BN¹¹⁺ at a bond length of 0.8, lowest π state: bounding the mean inverse distance from the nucleus of charge 5 from both sides by a moment bootstrap

An electron moves around two fixed nuclei on the z axis: A, of charge 7, at z = −0.4, and B, of charge 5, at z = 0.4. Its distances are a from A and b from B. E is the lowest level with angular momentum 1 about the z axis. In atomic units, without the constant Coulomb energy between A and B,
  H = −∇²/2 + V, with V = −7/a − 5/b.
Take it as known from a trial state that E ≤ −11.99321. The trial state's other means are not bounds, however. The task is to bound the mean inverse distance from the nucleus of charge 5 in the exact state, without a basis set.

The configurations are |a − b| ≤ 0.8 ≤ a + b. Let c = (a² + b² − 0.64)/(2ab), the cosine of the angle between the directions to A and B. The lowest state is unique and has no nodes beyond those that its symmetry forces, so it is χ times a function of a and b, where χ = x + iy. As ∇²χ = 0, ∇²(χf) = χΔf, where Δf = ∇²f + 2∇χ·∇f/χ. Then
  |∇a|² = 1, |∇b|² = 1, ∇a·∇b = c, Δa = 4/a, Δb = 4/b.
The quantity to bound is the mean of O = 1/b. In the trial state, which comes from a large variational calculation, this mean is about 1.37 (computed).

Let ψ be the lowest state, ⟨X⟩ the mean of X with weight |ψ|², and g = ∇ ln(ψ/χ). For any function f, ⟨f(H − E)⟩ = 0, which after integrating by parts reads
  ⟨f|g|²/2 + f(V − E) − Δf/4⟩ = 0.
For any vector field Y, integrating by parts gives
  ⟨Y·g + div Y/2⟩ = 0,
where div includes the weight |χ|², so that div(h∇v) = ∇h·∇v + hΔv. Here Y and ∇f must stay bounded near the charges, have no jumps, and grow at most like a power, so that no boundary term is left. The bootstrap keeps a few of these identities, forgets that they come from a wave function, and allows any probability distribution of the configuration and of g that satisfies them. The bound is the most extreme mean of any allowed distribution. An identity that this distribution already satisfies can't improve it alone. One that it violates may not either, if other distributions tie with it. To prove a bound, add the identities with multipliers, so that f and Y become sums. Completing the square in g gives
  ⟨f(V − E) − Δf/4 + div Y/2 − |Y|²/(2f)⟩ ≤ 0, provided that f ≥ 0.
As f ≥ 0, this stays true with E raised to −11.99321. Call the function in these brackets U. Then if O + U ≥ C everywhere, ⟨O⟩ ≥ C, and if O − U ≤ C everywhere, ⟨O⟩ ≤ C. “Proved” means that this was verified rigorously for all configurations by Bernstein subdivision. Proved bounds are rounded outwards. Limits are for ε → 0⁺, and a vanishing probability can still add to a mean that is large there. The distributions are rounded, so they meet even the kept identities only to within about 3% of their terms.

Each round scans a list of 26 simple identities (28 for the upper bound) for single additions, taking each f with its matching Y. It also looks for groups, by adding all the identities up to some degree and, if they gain, dropping the least useful in turn. It sets aside additions that gain too little, are numerically doubtful, or would bring more than 6 new identities or 14 in all. Of the rest it keeps the one with the largest estimate of ln(old gap/new gap)/(n + 1), even if another has a better bound. Here n is the number of identities added, and the gap is to the trial state's mean of O. Any other additions shown are picked afterwards, and only if their bounds are worse and don't nearly tie. The tests on the distributions also come afterwards, and play no part in the choice.

First the lower bound. Start with (1), (2) and (3):
  (1) f = 1: ⟨|g|²⟩/2 − 7⟨1/a⟩ − 5⟨1/b⟩ − E = 0.
  (2) Y = ∇a: ⟨∇a·g⟩ + 2⟨1/a⟩ = 0.
  (3) Y = ∇b: ⟨∇b·g⟩ + 2⟨1/b⟩ = 0.
With f = 0.2 and Y = 0.7∇a, ⟨O⟩ ≥ 1.173 is proved.
The allowed distribution with the smallest ⟨O⟩ is about this one (computed), which no wave function has:
  probability 0.48 at a = 1, b = 1.8 (on the axis, on the side of A), with g = −3.5∇a
  probability 0.36 at a = 1.8, b = 1 (on the axis, on the side of B), with g = −3.5∇a
  probability 0.16 at a = 0.5, b = 0.3 (between A and B, on the side of B), with g = −3.5∇a
  probability 0.75ε at a = ε, b = 0.8 + ε (at A), with g = −3.5∇a

Round 1. Some of the candidate identities, tested on this distribution with E = −11.99321:
  (4) f = b: ⟨b|g|²⟩/2 − ⟨1/b⟩ − 5 − 7⟨b/a⟩ − E⟨b⟩ = 0.
    Here the left side is 7.8 − 1.2 − 5.0 − 12.3 + 15.3 ≈ 4.6.
  (5) Y = b∇a: ⟨b∇a·g⟩ + 2⟨b/a⟩ + ⟨c⟩/2 = 0.
    Here the left side is −4.45 + 3.52 + 0.34 ≈ −0.59.
  (6) Y = a∇a: ⟨a∇a·g⟩ + 5/2 = 0.
    Here the left side is −4.23 + 2.50 ≈ −1.73.
  (7) f = ab: ⟨ab|g|²⟩/2 − ⟨a/b⟩ − ⟨b/a⟩ − 5⟨a⟩ − 7⟨b⟩ − ⟨c⟩/2 − E⟨ab⟩ = 0.
    Here the left side is 9.4 − 1.2 − 1.8 − 6.0 − 8.9 − 0.3 + 18.4 ≈ 9.6.
  (8) Y = ab∇a: ⟨ab∇a·g⟩ + 5⟨b⟩/2 + ⟨ac⟩/2 = 0.
    Here the left side is −5.38 + 3.18 + 0.52 ≈ −1.68.
  (9) Y = ab∇b: ⟨ab∇b·g⟩ + 5⟨a⟩/2 + ⟨bc⟩/2 = 0.
    Here the left side is −5.21 + 3.02 + 0.59 ≈ −1.60.
  (10) Y = b∇b: ⟨b∇b·g⟩ + 5/2 = 0.
    Here the left side is −4.12 + 2.50 ≈ −1.62.
  (11) f = a: ⟨a|g|²⟩/2 − ⟨1/a⟩ − 7 − 5⟨a/b⟩ − E⟨a⟩ = 0.
    Here the left side is 7.4 − 1.8 − 7.0 − 5.9 + 14.5 ≈ 7.2.
  (12) Y = a∇b: ⟨a∇b·g⟩ + 2⟨a/b⟩ + ⟨c⟩/2 = 0.
    Here the left side is −3.67 + 2.36 + 0.34 ≈ −0.97.
  (13) f = a²: ⟨a²|g|²⟩/2 − 5/2 − 5⟨a²/b⟩ − 7⟨a⟩ − E⟨a²⟩ = 0.
    Here the left side is 10.3 − 2.5 − 7.8 − 8.5 + 20.2 ≈ 11.7.
  (14) Y = a²∇a: ⟨a²∇a·g⟩ + 3⟨a⟩ = 0.
    Here the left side is −5.90 + 3.62 ≈ −2.28.
  (15) Y = a²∇b: ⟨a²∇b·g⟩ + 2⟨a²/b⟩ + ⟨ac⟩ = 0.
    Here the left side is −5.62 + 3.13 + 1.05 ≈ −1.44.
Adding identities to those kept so far would give (computed):
  (7), (8) and (9): ⟨O⟩ ≥ 1.176
  (4), (5) and (6): ⟨O⟩ ≥ 1.294
  (4), (5) and (10): ⟨O⟩ ≥ 1.194
  (6), (11) and (12): no gain (meaning under about 1% of what is left to gain)
  (13), (14) and (15): no gain
Keep (4), (5) and (6). Leaving one of them out would give, for example (computed):
  (4) and (5) alone: no gain
  (4) and (6) alone: no gain
With f = 0.276 + 0.34b and Y = (0.48 − 0.18a + 1.8b)∇a + 0.58∇b, ⟨O⟩ ≥ 1.292 is proved.
The allowed distribution with the smallest ⟨O⟩ is about this one (computed), which no wave function has:
  probability 0.733 at a = 0.71, b = 0.68 (on the side of B), with g = −3.11∇a − 1.14∇b
  probability 0.23 at a = 0.64, b = 1.44 (on the axis, on the side of A), with g = −3.86∇a − 0.76∇b
  probability 0.037 at a = 0.08, b = 0.72 (between A and B, on the side of A), with g = −3.38∇a − 1.11∇b

Round 2. Some of the candidate identities, tested on this distribution with E = −11.99321:
  (7) as above.
    Here the left side is 4.63 − 0.87 − 1.55 − 3.35 − 5.99 − 0.22 + 6.81 ≈ −0.54.
  (8) as above.
    Here the left side is −2.22 + 2.14 + 0.16 ≈ 0.08.
  (9) as above.
    Here the left side is −1.75 + 1.68 + 0.24 ≈ 0.17.
  (16) f = b²: ⟨b²|g|²⟩/2 − 5/2 − 7⟨b²/a⟩ − 5⟨b⟩ − E⟨b²⟩ = 0.
    Here the left side is 7.4 − 2.5 − 10.2 − 4.3 + 10.0 ≈ 0.4.
  (17) Y = b²∇a: ⟨b²∇a·g⟩ + 2⟨b²/a⟩ + ⟨bc⟩ = 0.
    Here the left side is −3.43 + 2.92 + 0.47 ≈ −0.04.
  (18) Y = b²∇b: ⟨b²∇b·g⟩ + 3⟨b⟩ = 0.
    Here the left side is −2.90 + 2.57 ≈ −0.33.
  (11) as above.
    Here the left side is 5.06 − 1.85 − 7.00 − 4.36 + 8.04 ≈ −0.11.
  (12) as above.
    Here the left side is −1.81 + 1.74 + 0.22 ≈ 0.15.
  (10) as above.
    Here the left side is −2.56 + 2.50 ≈ −0.06.
Adding identities to those kept so far would give (computed):
  (7), (8) and (9): ⟨O⟩ ≥ 1.296
  (16), (17) and (18): ⟨O⟩ ≥ 1.301
  (11) and (12): ⟨O⟩ ≥ 1.309
  (10): ⟨O⟩ ≥ 1.295
Keep (11) and (12). Leaving one of them out would give, for example (computed):
  (11) alone: ⟨O⟩ ≥ 1.298
  (12) alone: ⟨O⟩ ≥ 1.302
With f = 0.3442 − 0.03a + 0.408b and Y = (0.66 − 0.35a + 2.1b)∇a + (0.69 + 0.1a)∇b, ⟨O⟩ ≥ 1.307 is proved.
The allowed distribution with the smallest ⟨O⟩ is about this one (computed), which no wave function has:
  probability 0.45 at a = 0.871, b = 0.662 (on the side of B), with g = −2.97∇a − 1.32∇b
  probability 0.39 at a = 0.369, b = 0.763 (on the side of A), with g = −3.31∇a − 1.13∇b
  probability 0.16 at a = 0.57, b = 1.37 (on the axis, on the side of A), with g = −3.77∇a − 0.84∇b
  probability 0.035ε at a = 1/ε, b = 1/ε + 0.8 (far away, on the axis, on the side of A), with g = −4.63∇a − 0.26∇b

Round 3. Some of the candidate identities, tested on this distribution with E = −11.99321:
  (16) as above.
    Here the left side tends to +∞.
  (17) as above.
    Here the left side tends to −∞.
  (18) as above.
    Here the left side tends to −∞.
  (10) as above.
    Here the left side is −2.48 + 2.50 ≈ 0.02.
  (19) f = a²b: ⟨a²b|g|²⟩/2 − ⟨a²/b⟩ − 5⟨b⟩/2 − 5⟨a²⟩ − 7⟨ab⟩ − ⟨ac⟩ − E⟨a²b⟩ = 0.
    Here the left side tends to +∞.
  (20) Y = a²b∇a: ⟨a²b∇a·g⟩ + 3⟨ab⟩ + ⟨a²c⟩/2 = 0.
    Here the left side tends to −∞.
  (21) Y = a²b∇b: ⟨a²b∇b·g⟩ + 5⟨a²⟩/2 + ⟨abc⟩ = 0.
    Here the left side tends to −∞.
  (13) as above.
    Here the left side tends to +∞.
  (14) as above.
    Here the left side tends to −∞.
  (15) as above.
    Here the left side tends to −∞.
Adding identities to those kept so far would give (computed):
  (16), (17) and (18): ⟨O⟩ ≥ 1.328
  (10): no gain
  (19), (20) and (21): ⟨O⟩ ≥ 1.314
  (13), (14) and (15): ⟨O⟩ ≥ 1.319
Keep (16), (17) and (18). Leaving one of them out would give, for example (computed):
  (16) and (17) alone: ⟨O⟩ ≥ 1.327
  (16) and (18) alone: ⟨O⟩ ≥ 1.325
With f = 0.5907 − 0.1a + 0.165b + 0.19b² and Y = (1.34 − 0.66a + 1.4b + 0.7b²)∇a + (0.83 + 0.1a + 0.09b²)∇b, ⟨O⟩ ≥ 1.327 is proved.
The allowed distribution with the smallest ⟨O⟩ is about this one (computed), which no wave function has:
  probability 0.35 at a = 0.713, b = 0.52 (on the side of B), with g = −2.72∇a − 1.41∇b
  probability 0.32 at a = 0.65, b = 1.16 (on the side of A), with g = −3.57∇a − ∇b
  probability 0.26 at a = 0.32, b = 0.81 (on the side of A), with g = −3.33∇a − 1.13∇b
  probability 0.06 at a = 1.81, b = 1.19 (on the side of B), with g = −3.2∇a − 1.3∇b
  probability 0.01 at a = 1.6, b = 1.2 (on the side of B), with g = −3.29∇a − 1.24∇b

Round 4. Some of the candidate identities, tested on this distribution with E = −11.99321:
  (14) as above.
    Here the left side is −2.19 + 2.00 ≈ −0.19.
  (10) as above.
    Here the left side is −2.47 + 2.50 ≈ 0.03.
Adding identities to those kept so far would give (computed):
  (14): ⟨O⟩ ≥ 1.338
  (10): ⟨O⟩ ≥ 1.329
Keep (14). With f = 0.7501 − 0.15a + 0.245b + 0.163b² and Y = (1.953 − 0.9a + 1.6b − 0.14a² + 0.6b²)∇a + (0.87 + 0.5a + 0.07b²)∇b, ⟨O⟩ ≥ 1.337 is proved.

Now the upper bound. Start with (1), (2) and (3).
With f = 0.16 and Y = 0.56∇a + 0.9∇b, ⟨O⟩ ≤ 4.8 is proved.
The allowed distribution with the largest ⟨O⟩ is about this one (computed), which no wave function has:
  probability 1 at a = 1, b = 1.8 (on the axis, on the side of A), with g = −3.5∇a − 5.63∇b
  probability 4.2ε at a = 0.8 + ε, b = ε (at B), with g = −3.5∇a − 5.63∇b
  probability 3.7ε at a = ε, b = 0.8 + ε (at A), with g = −3.5∇a − 5.63∇b

Round 1. Some of the candidate identities, tested on this distribution with E = −11.99321:
  (11) as above.
    Here the left side is 41.7 − 4.7 − 7.0 − 19.6 + 12.0 ≈ 22.4.
  (12) as above.
    Here the left side is −9.13 + 7.83 + 0.50 ≈ −0.80.
  (10) as above.
    Here the left side is −16.4 + 2.5 ≈ −13.9.
  (16) as above.
    Here the left side is 135 − 3 − 39 − 9 + 39 ≈ 123.
  (17) as above.
    Here the left side is −29.6 + 11.2 + 1.8 ≈ −16.6.
  (18) as above.
    Here the left side is −29.6 + 5.4 ≈ −24.2.
  (4) as above.
    Here the left side is 75.0 − 4.8 − 5.0 − 33.3 + 21.6 ≈ 53.5.
  (5) as above.
    Here the left side is −16.4 + 9.5 + 0.5 ≈ −6.4.
Adding identities to those kept so far would give (computed):
  (10), (11) and (12): ⟨O⟩ ≤ 1.8
  (16), (17) and (18): ⟨O⟩ ≤ 2.4
  (4), (5) and (10): ⟨O⟩ ≤ 2.3
Keep (10), (11) and (12). Leaving one of them out would give, for example (computed):
  (11) and (12) alone: ⟨O⟩ ≤ 2.3
  (10) and (11) alone: ⟨O⟩ ≤ 3.5
With f = 0.079 + 0.27a and Y = 0.61∇a + (0.04 + 1.5a − 0.2b)∇b, ⟨O⟩ ≤ 1.8 is proved.
The allowed distribution with the largest ⟨O⟩ is about this one (computed), which no wave function has:
  probability 0.68 at a = 0.437, b = 0.827 (on the side of A), with g = −3.1∇a − 2.69∇b
  probability 0.22 at a = 1.23, b = 0.43 (on the axis, on the side of B), with g = −1.48∇a − 4.38∇b
  probability 0.1 at a = 0.22, b = 0.58 (between A and B, on the side of A), with g = −4.41∇a − 1.84∇b
  probability 0.27ε at a = 0.8 + ε, b = ε (at B), with g = −2.07∇a − 4.2∇b

Round 2. Some of the candidate identities, tested on this distribution with E = −11.99321:
  (5) as above.
    Here the left side is −2.94 + 3.25 + 0.17 ≈ 0.48.
  (7) as above.
    Here the left side is 4.78 − 1.24 − 1.63 − 2.95 − 5.00 − 0.17 + 4.50 ≈ −1.71.
  (8) as above.
    Here the left side is −1.69 + 1.79 + 0.17 ≈ 0.27.
  (9) as above.
    Here the left side is −1.56 + 1.47 + 0.11 ≈ 0.02.
Adding identities to those kept so far would give (computed):
  (5): ⟨O⟩ ≤ 1.67
  (7), (8) and (9): ⟨O⟩ ≤ 1.73
Keep (5). With f = 0.31 + 0.16a and Y = (0.23 + 1.3b)∇a + (1.4 + 0.5a − 1.02b)∇b, ⟨O⟩ ≤ 1.69 is proved.
The allowed distribution with the largest ⟨O⟩ is about this one (computed), which no wave function has:
  probability 0.459 at a = 0.455, b = 0.808 (on the side of A), with g = −3.34∇a − 2.1∇b
  probability 0.26 at a = 0.432, b = 0.772 (on the side of A), with g = −3.25∇a − 2.19∇b
  probability 0.23 at a = 0.939, b = 0.371 (on the side of B), with g = −1.55∇a − 3.24∇b
  probability 0.051 at a = 1.13, b = 0.38 (on the side of B), with g = −1.48∇a − 3.21∇b
  probability 0.072ε at a = 1/ε, b = 1/ε + 0.8 (far away, on the axis, on the side of A), with g = −8.13∇a + 3.25∇b

Round 3. Some of the candidate identities, tested on this distribution with E = −11.99321:
  (13) as above.
    Here the left side tends to +∞.
  (14) as above.
    Here the left side tends to −∞.
  (15) as above.
    Here the left side tends to −∞.
  (6) as above.
    Here the left side is −2.57 + 2.50 ≈ −0.07.
  (4) as above.
    Here the left side is 7.36 − 1.66 − 5.00 − 9.71 + 8.97 ≈ −0.04.
Adding identities to those kept so far would give (computed):
  (13), (14) and (15): ⟨O⟩ ≤ 1.54
  (6): ⟨O⟩ ≤ 1.65
  (4): no gain
Keep (13), (14) and (15). Leaving one of them out would give, for example (computed):
  (13) and (14) alone: ⟨O⟩ ≤ 1.62
  (13) and (15) alone: ⟨O⟩ ≤ 1.56
With f = 0.763 + 0.05a + 0.09a² and Y = (2.06 + 0.8b − 0.7a²)∇a + (1.3 + a − 0.9b + 0.9a²)∇b, ⟨O⟩ ≤ 1.546 is proved.
The allowed distribution with the largest ⟨O⟩ is about this one (computed), which no wave function has:
  probability 0.467 at a = 0.4, b = 0.8 (on the side of A), with g = −3.25∇a − 1.41∇b
  probability 0.36 at a = 0.863, b = 0.431 (on the side of B), with g = −2.16∇a − 2.8∇b
  probability 0.17 at a = 1.08, b = 1.48 (on the side of A), with g = −2.63∇a − 2.28∇b
  probability 0.003 at a = 0.05, b = 0.75 (between A and B, on the side of A), with g = −3.47∇a − 0.88∇b

Round 4. Some of the candidate identities, tested on this distribution with E = −11.99321:
  (4) as above.
    Here the left side is 6.92 − 1.54 − 5.00 − 9.74 + 9.39 ≈ 0.03.
  (17) as above.
    Here the left side is −3.00 + 2.41 + 0.37 ≈ −0.22.
  (16) as above.
    Here the left side is 6.95 − 2.50 − 8.42 − 3.91 + 8.87 ≈ 0.99.
  (18) as above.
    Here the left side is −2.58 + 2.35 ≈ −0.23.
  (6) as above.
    Here the left side is −2.52 + 2.50 ≈ −0.02.
Adding identities to those kept so far would give (computed):
  (4): ⟨O⟩ ≤ 1.537
  (17): ⟨O⟩ ≤ 1.525
  (16), (17) and (18): ⟨O⟩ ≤ 1.466
  (6): ⟨O⟩ ≤ 1.531
Keep (16), (17) and (18). Leaving one of them out would give, for example (computed):
  (16) and (18) alone: ⟨O⟩ ≤ 1.522
  (16) and (17) alone: ⟨O⟩ ≤ 1.497
With f = 0.8363 − 0.03a + 0.247a² − 0.16b² and Y = (1.31 + 2.92b − 0.1a² − 1.7b²)∇a + (2.08 + 0.46a − 2.277b + 1.2a² + 0.5b²)∇b, ⟨O⟩ ≤ 1.47 is proved.

Together, 1.337 ≤ ⟨O⟩ ≤ 1.47.